A strict-correlation bound on the ground state of three electrons hopping on 6 sites of a Lieb lattice

A finite lattice model has three spin-polarized electrons, at most one per site. The sites are A (2,0), B (0,1), C (1,1), D (2,1), E (3,1), F (2,2):

      A
  B C D E
      F

The softened Coulomb pair energy 180/(r + 1) is rounded to w = 90, 75, 60, 56, 45 at squared distances r² = 1, 2, 4, 5, 9. A trap 9r² around D gives the rounded site energies v = A 9, B 36, C 9, D 0, E 9, F 9. With n_i counting the particles on site i, the Hamiltonian is Ĥ = T + Σ v_i n_i + W, where W is the total repulsion and T hops with amplitude −t = −10 along the bonds AD, BC, CD, DE, DF. E₀ is its lowest eigenvalue.

Bounds are rounded outwards (lower ones down, upper ones up). Gaps come from the printed numbers.

The pair energies are
   B  C  D  E  F
A 56 75 90 75 60
B    90 60 45 56
C       90 60 75
D          90 90
E             75

Upper bounds. Without hopping, the best configuration (list of occupied sites) is ABF, with repulsion 56 + 60 + 56 = 172 and site energy 54, so E₀ ≤ 226. A trial vector from diagonalizing 20 states gives E₀ ≤ 210.904, with ⟨n⟩ = A 0.36, B 0.72, C 0.29, D 0.32, E 0.95, F 0.36. Gaps are relative to the 15.096 that hopping gains.

Lower bounds. For any potential u, Ĥ = (T + Σ (v_i + u_i) n_i) + (W − Σ u_i n_i). The first part describes free fermions, and is at least the sum of its lowest filled levels, which are rounded down here. The second is classical, and is at least its minimum over the 20 configurations.
1. Take u = 0. The filled levels sum to −16.200 + 6.430 + 9.000 = −0.770. The classical minimum is 172, at ABF. So E₀ ≥ 171.230 (gap 263%).
2. Take u = −v, which leaves bare hopping. The filled levels sum to −20.744 − 8.350 + 0.000 = −29.094. The classical minimum is 172 + 54 = 226, at ABF. So E₀ ≥ 196.906 (gap 93%).
3. Take the mean field of the trial occupations, Σ_{j≠i} w_ij ⟨n_j⟩, rounded and shifted: u = (56, 0, 77, 92, 5, 56). The filled levels sum to 12.650 + 34.008 + 58.801 = 105.459. The classical minimum is 210 − 189 = 21, at ACF. So E₀ ≥ 126.459 (gap 559%).
4. Maximize over u, which is Kohn–Sham theory with the strictly correlated functional, and round: u = (24, 0, 38, 47, 24, 24). The filled levels sum to 19.706 + 30.347 + 33.000 = 83.053. The classical minimum is 172 − 48 = 124, at ABF (tied with ACE, ACF, BDE and CEF). So E₀ ≥ 207.053 (gap 26%).

Before u is rounded, mixtures of the free ground states and of the classical minima share one density, A 0.56, B 0.71, C 0.29, D 0.34, E 0.54, F 0.56 (uncertified). The gap of 3.851 has two sources: the trial vector lies 0.567 above step 4's sum of levels and 3.284 above its classical minimum. Eight of the vector's likeliest configurations are
configuration | repulsion W | Σu | W − Σu above its minimum | probability
ABE | 56 + 75 + 45 = 176 | 48 | 4 | 0.231
BEF | 45 + 56 + 75 = 176 | 48 | 4 | 0.231
BDE | 60 + 45 + 90 = 195 | 71 | 0 | 0.204
ACE | 75 + 75 + 60 = 210 | 86 | 0 | 0.104
CEF | 60 + 75 + 75 = 210 | 86 | 0 | 0.104
CDE | 90 + 60 + 90 = 240 | 109 | 7 | 0.054
ABD | 56 + 90 + 60 = 206 | 71 | 11 | 0.021
BDF | 60 + 56 + 90 = 206 | 71 | 11 | 0.021

Changing the hopping, with u optimized anew and each gap relative to that hopping's gain:
t | E₀ ≥, with u = 0 | E₀ ≥, best u | E₀ ≤ | gap
2 | 188.3 | 224.882 | 225.319 | 64%
5 | 182.7 | 219.56 | 221.85 | 55%
10 | 171.2 | 207.053 | 210.904 | 26%
20 | 145.0 | 179.11 | 183.64 | 11%
50 | 60.4 | 92.55 | 97.83 | 4.1%
200 | −374.4 | −343.49 | −337.67 | 1.0%